Moment hierarchy for the transverse-field Ising ferromagnet on the J₁–J₂–J₃ honeycomb lattice, J = (−1, −0.8, −0.6), h = 10

Spins 1/2 with Pauli matrices X, Y, Z sit on the infinite J₁–J₂–J₃ honeycomb lattice. Its 2D cell has two sites (A1, A2), and A2(−1,0) is A2 shifted by (−1,0) cells. Each cell's twelve bonds form three symmetry classes:
class 1, J₁ = −1: A1–A2, A1–A2(−1,0), A1–A2(0,−1) (first neighbours, making a connected net)
class 2, J₂ = −0.8: A1–A1(1,0), A1–A1(0,1), A1–A1(1,−1), A2–A2(1,0), A2–A2(0,1), A2–A2(1,−1) (second neighbours, making separate nets)
class 3, J₃ = −0.6: A1–A2(1,−1), A1–A2(−1,1), A1–A2(−1,−1) (third neighbours, making separate nets)
H = Σ J ZᵢZⱼ − h Σ Xᵢ counts each bond once, with h = 10. Bound the ground-state energy per site, e.

Bounds and proved ranges are rounded outwards (lower ends down, upper ends up). Gaps and percentages come from the printed numbers.

Let z₁, z₂, z₃ be the means of ⟨ZZ⟩ over each class and x that of ⟨X⟩ over the sites. Then e = −1.5 z₁ − 2.4 z₂ − 0.9 z₃ − 10x. Squares give a first bound. Products are symmetrized, so that anticommuting strings cancel, and a string outside H is bounded by ±1.
Call A1 site 0 and A2, A2(−1,0), A2(0,−1), A1(1,0), A1(−1,0), A1(0,1), A1(0,−1), A1(1,−1), A1(−1,1), A2(1,−1), A2(−1,1), A2(−1,−1) sites 1 to 12, with T₁ = Z₀Z₁+Z₀Z₂+Z₀Z₃, T₂ = Z₀Z₄+Z₀Z₅+Z₀Z₆+Z₀Z₇+Z₀Z₈+Z₀Z₉, T₃ = Z₀Z₁₀+Z₀Z₁₁+Z₀Z₁₂ and T₄ = X₀. For V = −1.1 + 0.06 T₁ + 0.05 T₂ + 0.03 T₃ + T₄,
  0 ≤ V² = 1.21 − 0.132 T₁ − 0.11 T₂ − 0.066 T₃ − 2.2 T₄ + 0.0036 T₁² + 0.006 T₁T₂ + 0.0036 T₁T₃ + 0.12 T₁T₄ + 0.0025 T₂² + 0.003 T₂T₃ + 0.1 T₂T₄ + 0.0009 T₃² + 0.06 T₃T₄ + T₄².
On average T₁ = 3z₁, T₂ = 6z₂, T₃ = 3z₃, T₄ = x, T₁² = 3 + 6z₂, T₁T₂ ≤ 6 + 6z₁ + 6z₃, T₁T₃ ≤ 3 + 6z₂, T₁T₄ = 0, T₂² ≤ 24 + 12z₂, T₂T₃ ≤ 12 + 6z₁, T₂T₄ = 0, T₃² ≤ 9, T₃T₄ = 0 and T₄² = 1, so −0.342 z₁ − 0.5868 z₂ − 0.162 z₃ − 2.2 x ≥ −2.3717.
Multiplying by 4.09 gives e ≥ −9.70026 + R, with the remainder R = −0.10122 z₁ + 0.00002 z₂ − 0.23742 z₃ − 1.002 x (rounded away from zero). Since z₁ ≤ 1, z₂ ≥ −1, z₃ ≤ 1 and x ≤ 1, R ≥ −1.34066. So e ≥ −11.0410.

Any state bounds e from above. These repeat a unit along the given cell vectors, perhaps with commuting or disjoint gates on top, so that interval arithmetic can evaluate them on the infinite lattice.
optimized unit | repeated by | e ≤
two unentangled spins | (1,0) (0,1) | −10 + 10⁻⁶
two spins with 12 commuting gates exp(−iθSᶻSᶻ), one a bond, in local axes | (1,0) (0,1) | −10.1292
one 16-site cluster | (3,−2) (1,2) | −10.0817
one 16-site cluster joined by four 4-site gates | (3,−2) (1,2) | −10.1073

The matrix ⟨P†Q⟩ over any list of operators is positive semidefinite in every state. A ground state averaged over symmetries keeps its energy, so entries can be equated under translations and 12 point operations, and many vanish or coincide by spin symmetries and time reversal. Optimizing over the remaining entries, or moments, is a semidefinite program, whose dual certificate is verified in interval arithmetic. The list is centred on A1, with 1 included, and reach is the sum of an operator's sites' distances from the centre, in bonds. For example, with A1, A2, A1(1,0), A2(1,−1) as sites 0 to 3, the matrix's real part includes
P \ Q | Z₀ | Z₁ | Z₂ | Z₃ | iY₀
Z₀ | 1 | z₁ | z₂ | z₃ | x
Z₁ | z₁ | 1 | z₁ | z₂ | 0
Z₂ | z₂ | z₁ | 1 | z₁ | 0
Z₃ | z₃ | z₂ | z₁ | 1 | 0
iY₀ | x | 0 | 0 | 0 | 1

rung | operators added (how many) | moments | e ≥ | relative gap to −10.1292 | uncertified z₁, z₂, z₃, x | seconds
1 | X, Y, Z to reach 1 (39); H's own bond strings to reach 1 (12) | 41 | −10.2002 | 0.70% | 0.14, 0.14, 0.13, 0.95 | <0.1
2 | X, Y, Z to reach 2 (111); H's own bond strings to reach 2 (45) | 173 | −10.1482 | 0.19% | 0.10, 0.09, 0.08, 0.97 | 0.2
3 | other Pauli strings on bonds to reach 2 (360) | 1324 | −10.1439 | 0.15% | 0.10, 0.08, 0.07, 0.97 | 4
4 | X, Y, Z to reach 4 (363); H's own bond strings to reach 4 (165) | 2830 | −10.1397 | 0.10% | 0.09, 0.07, 0.06, 0.98 | 33

Starting from rung 3's −10.1439, each group of operators is either dropped or extended by one shell, and the extensions' gains were used to choose rung 4:
operators | e ≥ if dropped | next reach (how many) | moments | e ≥ if extended
X, Y, Z | −10.1915 | 3 (219) | 1699 | −10.1402
H's own bond strings | −10.1439 | 3 (111) | 1683 | −10.1439
other Pauli strings on bonds | −10.1482 | not run | – | –
Dropping X, Y, Z costs most, 0.0476 or 324% of that rung's gap. Of the extensions that were run, that of X, Y, Z gains most, 0.0037 or 25% of that rung's gap.

Rung 4 raises the −11.0410 worked out above to −10.1397, with a separate certificate that isn't printed. So −10.1397 ≤ e ≤ −10.1292, which is 0.1292 to 0.1397 below the unentangled state's −10. Quantum Monte Carlo on 968 sites at temperature 1/10 gives an uncertified −10.1442 ± 0.0051, which is 0.0045 below the lower bound, but within its error of it. Minimizing and maximizing a mean under rung 3 and e ≤ −10.1292 bounds it too.
symmetry-averaged mean | rung 4, uncertified | best trial state | proved range
z₁ | 0.089 | 0.077 | 0.051 to 0.146
z₂ | 0.072 | 0.058 | 0.043 to 0.127
z₃ | 0.060 | 0.047 | not run
x | 0.978 | 0.983 | 0.951 to 0.990
ZZ on A1–A2(1,0) (2 steps) | 0.028 | not run | 0.001 to 0.091
ZZ on A1–A1(1,1) (2 steps) | 0.023 | not run | −0.003 to 0.088
ZZ on A1–A2(1,1) (3 steps) | 0.012 | not run | −0.031 to 0.093
ZZ on A1–A2(2,0) (3 steps) | 0.010 | not run | not run
ZZ on A1–A2(2,1) (4 steps) | 0.006 | not run | not run

At other values of h, rung 3 and a state with commuting gates, its repeating unit and angles chosen afresh for each row, give these bounds, beside the rung's uncertified means:
h | e ≥ | e ≤ | relative gap | z₁ | z₂ | z₃ | x | ZZ on A1–A2(1,0)
4 | −5.6411 | −5.6369 | 0.075% | 0.82 | 0.82 | 0.82 | 0.42 | 0.82
6 | −6.7149 | −6.6946 | 0.30% | 0.59 | 0.58 | 0.58 | 0.65 | 0.57
8 | −8.2532 | −8.2059 | 0.58% | 0.26 | 0.24 | 0.23 | 0.88 | 0.21
12 | −12.1083 | −12.1027 | 0.046% | 0.07 | 0.05 | 0.04 | 0.99 | 0.02
14 | −14.0880 | −14.0851 | 0.021% | 0.05 | 0.04 | 0.03 | 0.99 | 0.01
18 | −18.0645 | −18.0633 | 0.0066% | 0.04 | 0.03 | 0.02 | 1.00 | 0.005